Periodic minorants for the fluxonium potential 0.5φ² − 6 cos φ − 0.6 cos 2φ

A Josephson junction shunted by an inductor, at zero flux, has H = 4n² + V in units of its charging energy, with V = 0.5φ² − 6 cos φ − 0.6 cos 2φ. Here n = −i d/dφ, and φ runs over the whole line. Bound the two lowest levels, E₀ and E₁.

Bounds, including those on π² and E₁ − E₀, are rounded outwards (lower ones down, upper ones up). Gaps come from the printed numbers.

Replacing the cosines by −6.6 leaves an oscillator of frequency √8, so E₀ ≥ −5.19 and E₁ ≥ −2.36. To do better, take a whole number M, put z = cos(φ/M), and keep the first J of the positive terms in φ² = M²[2(1 − z) + (1/3)(1 − z)² + (4/45)(1 − z)³ + …], for |φ| ≤ πM. Neumann cuts at ±πM only lower the levels, so in each parity the lesser of the inner level and the least V outside is a lower bound. With M = 3, V > 37.5 outside, as π² > 9.8, and J = 1 gives V ≥ −19.2z⁶ + 28.8z⁴ − 24z³ − 10.8z² + 9z + 9.6 inside. The inner problem's lowest even and odd states ψ have the sign of a factor G, so μₜ = ∫zᵗGψ dφ are moments of a positive measure (Handy and Bessis). Write (H − E)Gh(z) = GR, with primes for d/dz. Then ∫GRψ dφ = 0 is their recursion.
For E₀, with G = 1 and μ₀ = 1:
  R = ((4/9)z² − 4/9)h″ + (4/9)zh′ + (−19.2z⁶ + 28.8z⁴ − 24z³ − 10.8z² + 9z + 9.6 − E)h
  −19.2μₜ₊₆ + 28.8μₜ₊₄ − 24μₜ₊₃ − 10.8μₜ₊₂ + 9μₜ₊₁ + [(4/45)(5t² + 108) − E]μₜ − (4/9)t(t − 1)μₜ₋₂ = 0
  μ₆ = (48 − 5E + 45μ₁ − 54μ₂ − 120μ₃ + 144μ₄)/96
  μ₇ = (452μ₁ − 45Eμ₁ + 405μ₂ − 486μ₃ − 1080μ₄ + 1296μ₅)/864
  μ₈ = (1216 − 135E + 1215μ₁ − 434μ₂ − 90Eμ₂ − 2430μ₃ + 2916μ₄ − 2160μ₅)/1728
At E = −3,
  h = z⁶ − 2z⁵ + z⁴ + 0.2z³ + 0.06z² − 0.354z + 0.139
  h′ = 6z⁵ − 10z⁴ + 4z³ + 0.6z² + 0.12z − 0.354
  h″ = 30z⁴ − 40z³ + 12z² + 1.2z + 0.12
  R = −19.2z¹² + 38.4z¹¹ + 9.6z¹⁰ − 85.44z⁹ + 64.848z⁸ + 19.1568z⁷ − 5.9408z⁶ − (293723/5625)z⁵ + (112663/5625)z⁴ + (124453/5625)z³ − (17171/1875)z² − (58501/15000)z + 25471/15000
R is positive for −1 < z < 1, with minimum 5.6×10⁻⁴ at z ≈ 0.901. As h > 0 too, the local energy E + R/h exceeds E, and E₀ > −3 (Barta).
For E₁, with G = sin(φ/6) and μ₀ = 1:
  R = ((4/9)z² − 4/9)h″ + ((8/9)z + 4/9)h′ + (−19.2z⁶ + 28.8z⁴ − 24z³ − 10.8z² + 9z + 437/45 − E)h
  −19.2μₜ₊₆ + 28.8μₜ₊₄ − 24μₜ₊₃ − 10.8μₜ₊₂ + 9μₜ₊₁ + [(1/45)(20t² + 20t + 437) − E]μₜ + (4/9)tμₜ₋₁ − (4/9)t(t − 1)μₜ₋₂ = 0
  μ₆ = (437 − 45E + 405μ₁ − 486μ₂ − 1080μ₃ + 1296μ₄)/864
  μ₇ = (20 + 477μ₁ − 45Eμ₁ + 405μ₂ − 486μ₃ − 1080μ₄ + 1296μ₅)/864
  μ₈ = (1231 − 135E + 1295μ₁ − 344μ₂ − 90Eμ₂ − 2430μ₃ + 2916μ₄ − 2160μ₅)/1728
At E = 2,
  h = z⁶ + 10z⁵ − 10z⁴ − 6z³ + 12z² − 6.4z + 1.84
  h′ = 6z⁵ + 50z⁴ − 40z³ − 18z² + 24z − 6.4
  h″ = 30z⁴ + 200z³ − 120z² − 36z + 24
  R = −19.2z¹² − 192z¹¹ + 220.8z¹⁰ + 379.2z⁹ − 769.2z⁸ + 91.08z⁷ + (763481/1125)z⁶ − (63992/225)z⁵ − (150884/1125)z⁴ − (3898/75)z³ + (34648/375)z² − (886/75)z + 254/375
R is positive for −1 < z < 1, with minimum 0.060 at z ≈ 0.750. Also h > 0, so E₁ > 2.

The table has the best bounds found for other M and J too, each with an exactly checked h. Diagonalization guides the choice of M, E and the highest moment, and the times leave out the lower orders run first. The gap is from E₀'s lower bound to its best upper bound, which is given below, relative to E₁ − E₀ ≈ 6.95.

M | J | highest moment in either parity | E₀ ≥ | E₁ ≥ | gap | seconds
3 | 1 | 24 | −2.6808 | 4.230 | 7.2×10⁻⁴ | 0.6
3 | 2 | 32 | −2.67603 | 4.2659 | 3.4×10⁻⁵ | 1
4 | 1 | 32 | −2.6786 | 4.247 | 4.0×10⁻⁴ | 1
4 | 3 | 40 | −2.6757982 | 4.269165 | 9.5×10⁻⁷ | 2
5 | 4 | 48 | −2.67579242 | 4.2692554 | 1.1×10⁻⁷ | 4
6 | 8 | 48 | −2.67579183 | 4.2692548 | 2.9×10⁻⁸ | 7

For M = 4 and J = 3 the potential is (−3456z⁸ + 6912z⁶ − 6480z⁴ − 32z³ + 3240z² − 1056z + 575)/45. Moments up to z⁸, z¹², z¹⁶, z²⁰, z²⁴ and z³² give E₀ ≥ −6.7, −3.46, −2.80, −2.687, −2.67662 and −2.6757982.

From above, a Gaussian of variance v, and φ times it, have the energies
  1/v + 0.5v − 6 exp(−0.5v) − 0.6 exp(−2v)
  3/v + 1.5v − 6(1 − v) exp(−0.5v) − 0.6(1 − 4v) exp(−2v)

oscillator states of each parity | v | E₀ ≤ | E₁ ≤
1 | 0.7 | −2.597 | 4.334
4 | 0.7 | −2.67551 | 4.2712
12 | 0.7 | −2.67579163 | 4.2692577
45 | 0.6 | −2.67579163 | 4.2692577

So the best bounds put the transition energy E₁ − E₀ in [6.94504703, 6.94504953].